A self-gravitating Bose mixture of 4 + 2 particles with masses 1 and 2

In the 3D continuum (ħ = 1), 4 bosons A of mass 1 and 2 bosons B of mass 2 attract through −g/r, with g = 1 for AA, 4 for BB and 2 for AB. Bound the lowest energy E at zero total momentum.

Final and intermediate bounds are rounded outwards (lower ones down, upper ones up). Gaps come from the printed bounds.

1. Sharing the kinetic energy. Give like pairs k = (pᵢ − pⱼ)/2, and unlike ones, with i in A, k = xpᵢ − ypⱼ, where x + y = 1. Each k is conjugate to its pair's separation, so if the kinetic energy is Σ ak², H is a sum of hydrogen atoms, each at least −g²/(4a). Let S and S′ be each species' sum of p², and ±Q its total momentum. Then Σ k² is (4S − Q²)/4 over AA, (2S′ − Q²)/4 over BB, and 2x²S + 4y²S′ + 2xyQ² over AB. Matching the kinetic energy fixes the three a. The best x below comes from a scan.
x = 1/2: (7/18)(4S − Q²)/4 + (1/18)(2S′ − Q²)/4 + (2/9)(S/2 + S′ + Q²/2) = S/2 + S′/4,
so E ≥ −(6·1²/(7/18) + 4²/(1/18) + 8·2²/(2/9))/4 = −783/7 ≥ −111.86.
x = 2/3: (1/4)(4S − Q²)/4 + (1/4)(2S′ − Q²)/4 + (9/32)(8S/9 + 4S′/9 + 4Q²/9) = S/2 + S′/4,
so E ≥ −(6·1²/(1/4) + 4²/(1/4) + 8·2²/(9/32))/4 = −454/9 ≥ −50.45.
x = 0.73: (5471/32258)(4S − Q²)/4 + (10297/32258)(2S′ − Q²)/4 + (5000/16129)(1.0658S + 0.2916S′ + 0.3942Q²) = S/2 + S′/4,
so E ≥ −(6·1²/(5471/32258) + 4²/(10297/32258) + 8·2²/(5000/16129))/4 ≥ −47.19.

2. Local energy. For ψ > 0, E is at least the least Hψ/ψ (Barta). Take a product of e^(−cr) over pairs, with c = μg and μ the reduced mass. Every 1/r cancels, each pair leaves −c²/(2μ), and each angle leaves −w cos θ, with w the product of the corner's two c over its mass. Maximize each triangle's three angles together. With unit vectors eᵢ along the opposite sides, taken round the triangle, Σ wᵢ cos θᵢ = w₁w₂w₃(Σ 1/wᵢ² − |Σ eᵢ/wᵢ|²)/2. Drop the square, unless one 1/w outweighs the other two: then the maximum is on a line, the two larger w less the smallest. Here c = 1/2 for AA, 4 for BB and 4/3 for AB, and the pairs leave −6·(1/4) − 8 − 8·(4/3) = −121/6.
Four triangles AAA: w = 1/4, 1/4, 1/4 give at most 3·(1/4)/2 = 0.375
Twelve triangles AAB: w = 2/3, 2/3, 8/9 give at most ((8/9)·(2/3)/(2/3) + (8/9)·(2/3)/(2/3) + (2/3)·(2/3)/(8/9))/2 ≤ 1.139
Four triangles ABB: w = 16/9, 8/3, 8/3 give at most ((8/3)·(8/3)/(16/9) + (8/3)·(16/9)/(8/3) + (8/3)·(16/9)/(8/3))/2 ≤ 3.778
So E ≥ −121/6 − 4·0.375 − 12·1.139 − 4·3.778 = −7567/150 ≥ −50.45.

3. Product states. Any state bounds E from above, by −V²/(4T) after the best dilation, where V is its attraction and T its kinetic energy less the centre of mass's. N particles of mass m add N(1/m − 1/8)⟨p²⟩/2 to T. Clouds from e^(−ar) and e^(−br) have ⟨1/r₁₂⟩ = ab(a² + 3ab + b²)/(a + b)³, which is 5a/8 at a = b. For e^(−ar²/2) and e^(−br²/2) it's 2√(ab/(π(a + b))). T is 7/4 of an A's ⟨p²⟩ plus 3/8 of a B's.
With A in e^(−4r) and B in e^(−7r), T = (7/4)·16 + (3/8)·49 = 371/8 and V = 6·5·4/8 + 4·5·7/8 + 16·4·7·(4² + 3·4·7 + 7²)/11³ ≥ 82.651. So E ≤ −82.651²/(4·(371/8)) ≤ −36.82.
With A in e^(−3r²/2) and B in e^(−4r²), T = 1.5·((7/4)·3 + (3/8)·8) = 99/8 and V = (2/√π)(6·√(3/2) + 4·√4 + 16·√(24/11)) ≥ 43.986. So E ≤ −43.986²/(4·(99/8)) ≤ −39.08.

Result: −47.19 ≤ E ≤ −39.08. Relative to the trial state's total binding, 39.08, the gaps are 186% (shared kinetic energy at x = 1/2), 29.1% (shared kinetic energy at x = 2/3), 20.8% (shared kinetic energy at x = 0.73) and 29.1% (local energy). Alone, each species' energy is at least −N²(N − 1)mg²/16 (Hall–Post), or −3 − 8 in all, so mixing gains at least 28.08.

Second case. 4 bosons A of mass 1 and 2 bosons B of mass 2 attract through −g/r, with g = 1 for AA, 1 for BB and 1 for AB.

1. Sharing the kinetic energy.
x = 1/2: (7/18)(4S − Q²)/4 + (1/18)(2S′ − Q²)/4 + (2/9)(S/2 + S′ + Q²/2) = S/2 + S′/4,
so E ≥ −(6·1²/(7/18) + 1²/(1/18) + 8·1²/(2/9))/4 = −243/14 ≥ −17.36.
x = 2/3: (1/4)(4S − Q²)/4 + (1/4)(2S′ − Q²)/4 + (9/32)(8S/9 + 4S′/9 + 4Q²/9) = S/2 + S′/4,
so E ≥ −(6·1²/(1/4) + 1²/(1/4) + 8·1²/(9/32))/4 = −127/9 ≥ −14.12.
x = 5/8: (71/242)(4S − Q²)/4 + (49/242)(2S′ − Q²)/4 + (32/121)(25S/32 + 9S′/16 + 15Q²/32) = S/2 + S′/4,
so E ≥ −(6·1²/(71/242) + 1²/(49/242) + 8·1²/(32/121))/4 ≥ −13.91.

2. Local energy. Here c = 1/2 for AA, 1 for BB and 2/3 for AB, and the pairs leave −6·(1/4) − 1/2 − 8·(1/3) = −14/3.
Four triangles AAA: w = 1/4, 1/4, 1/4 give at most 3·(1/4)/2 = 0.375
Twelve triangles AAB: w = 1/3, 1/3, 2/9 give at most ((1/3)·(1/3)/(2/9) + (1/3)·(2/9)/(1/3) + (1/3)·(2/9)/(1/3))/2 ≤ 0.4723
Four triangles ABB: w = 4/9, 1/3, 1/3 give at most ((4/9)·(1/3)/(1/3) + (4/9)·(1/3)/(1/3) + (1/3)·(1/3)/(4/9))/2 ≤ 0.5695
So E ≥ −14/3 − 4·0.375 − 12·0.4723 − 4·0.5695 ≥ −14.12.

3. Product states. T is 7/4 of an A's ⟨p²⟩ plus 3/8 of a B's.
With A in e^(−5r) and B in e^(−7r), T = (7/4)·25 + (3/8)·49 = 497/8 and V = 6·5·5/8 + 5·7/8 + 8·5·7·(5² + 3·5·7 + 7²)/12³ ≥ 52.129. So E ≤ −52.129²/(4·(497/8)) ≤ −10.93.
With A in e^(−5r²/2) and B in e^(−9r²/2), T = 1.5·((7/4)·5 + (3/8)·9) = 291/16 and V = (2/√π)(6·√(5/2) + √(9/2) + 8·√(45/14)) ≥ 29.282. So E ≤ −29.282²/(4·(291/16)) ≤ −11.78.

Result: −13.91 ≤ E ≤ −11.78. Relative to the trial state's total binding, 11.78, the gaps are 47.4% (shared kinetic energy at x = 1/2), 19.9% (shared kinetic energy at x = 2/3), 18.1% (shared kinetic energy at x = 5/8) and 19.9% (local energy). Alone, each species' energy is at least −N²(N − 1)mg²/16 (Hall–Post), or −3 − 1/2 in all, so mixing gains at least 8.28.

Third case. 4 bosons A of mass 1 and 2 bosons B of mass 2 attract through −g/r, with g = 1 for AA, 2 for BB and 3 for AB.

1. Sharing the kinetic energy.
x = 1/2: (7/18)(4S − Q²)/4 + (1/18)(2S′ − Q²)/4 + (2/9)(S/2 + S′ + Q²/2) = S/2 + S′/4,
so E ≥ −(6·1²/(7/18) + 2²/(1/18) + 8·3²/(2/9))/4 = −720/7 ≥ −102.86.
x = 2/3: (1/4)(4S − Q²)/4 + (1/4)(2S′ − Q²)/4 + (9/32)(8S/9 + 4S′/9 + 4Q²/9) = S/2 + S′/4,
so E ≥ −(6·1²/(1/4) + 2²/(1/4) + 8·3²/(9/32))/4 = −74.
x = 3/4: 0.14(4S − Q²)/4 + 0.34(2S′ − Q²)/4 + 0.32(9S/8 + S′/4 + 3Q²/8) = S/2 + S′/4,
so E ≥ −(6·1²/0.14 + 2²/0.34 + 8·3²/0.32)/4 = −33275/476 ≥ −69.91.

2. Local energy. Here c = 1/2 for AA, 2 for BB and 2 for AB, and the pairs leave −6·(1/4) − 2 − 8·3 = −55/2.
Four triangles AAA: w = 1/4, 1/4, 1/4 give at most 3·(1/4)/2 = 0.375
Twelve triangles AAB: w = 1, 1, 2 give at most (2·1 + 2·1 + 1/2)/2 = 2.25
Four triangles ABB: w = 4, 2, 2 give at most (4·2/2 + 4·2/2 + 2·2/4)/2 = 4.5
So E ≥ −55/2 − 4·0.375 − 12·2.25 − 4·4.5 = −74.

3. Product states. T is 7/4 of an A's ⟨p²⟩ plus 3/8 of a B's.
With A in e^(−7r) and B in e^(−11r), T = (7/4)·49 + (3/8)·121 = 1049/8 and V = 6·5·7/8 + 2·5·11/8 + 24·7·11·(7² + 3·7·11 + 11²)/18³ ≥ 167.06. So E ≤ −167.06²/(4·(1049/8)) ≤ −53.21.
With A in e^(−5r²/2) and B in e^(−11r²/2), T = 1.5·((7/4)·5 + (3/8)·11) = 309/16 and V = (2/√π)(6·√(5/2) + 2·√(11/2) + 24·√(55/16)) ≥ 66.207. So E ≤ −66.207²/(4·(309/16)) ≤ −56.74.

Result: −69.91 ≤ E ≤ −56.74. Relative to the trial state's total binding, 56.74, the gaps are 81.3% (shared kinetic energy at x = 1/2), 30.4% (shared kinetic energy at x = 2/3), 23.2% (shared kinetic energy at x = 3/4) and 30.4% (local energy). Alone, each species' energy is at least −N²(N − 1)mg²/16 (Hall–Post), or −3 − 2 in all, so mixing gains at least 51.74.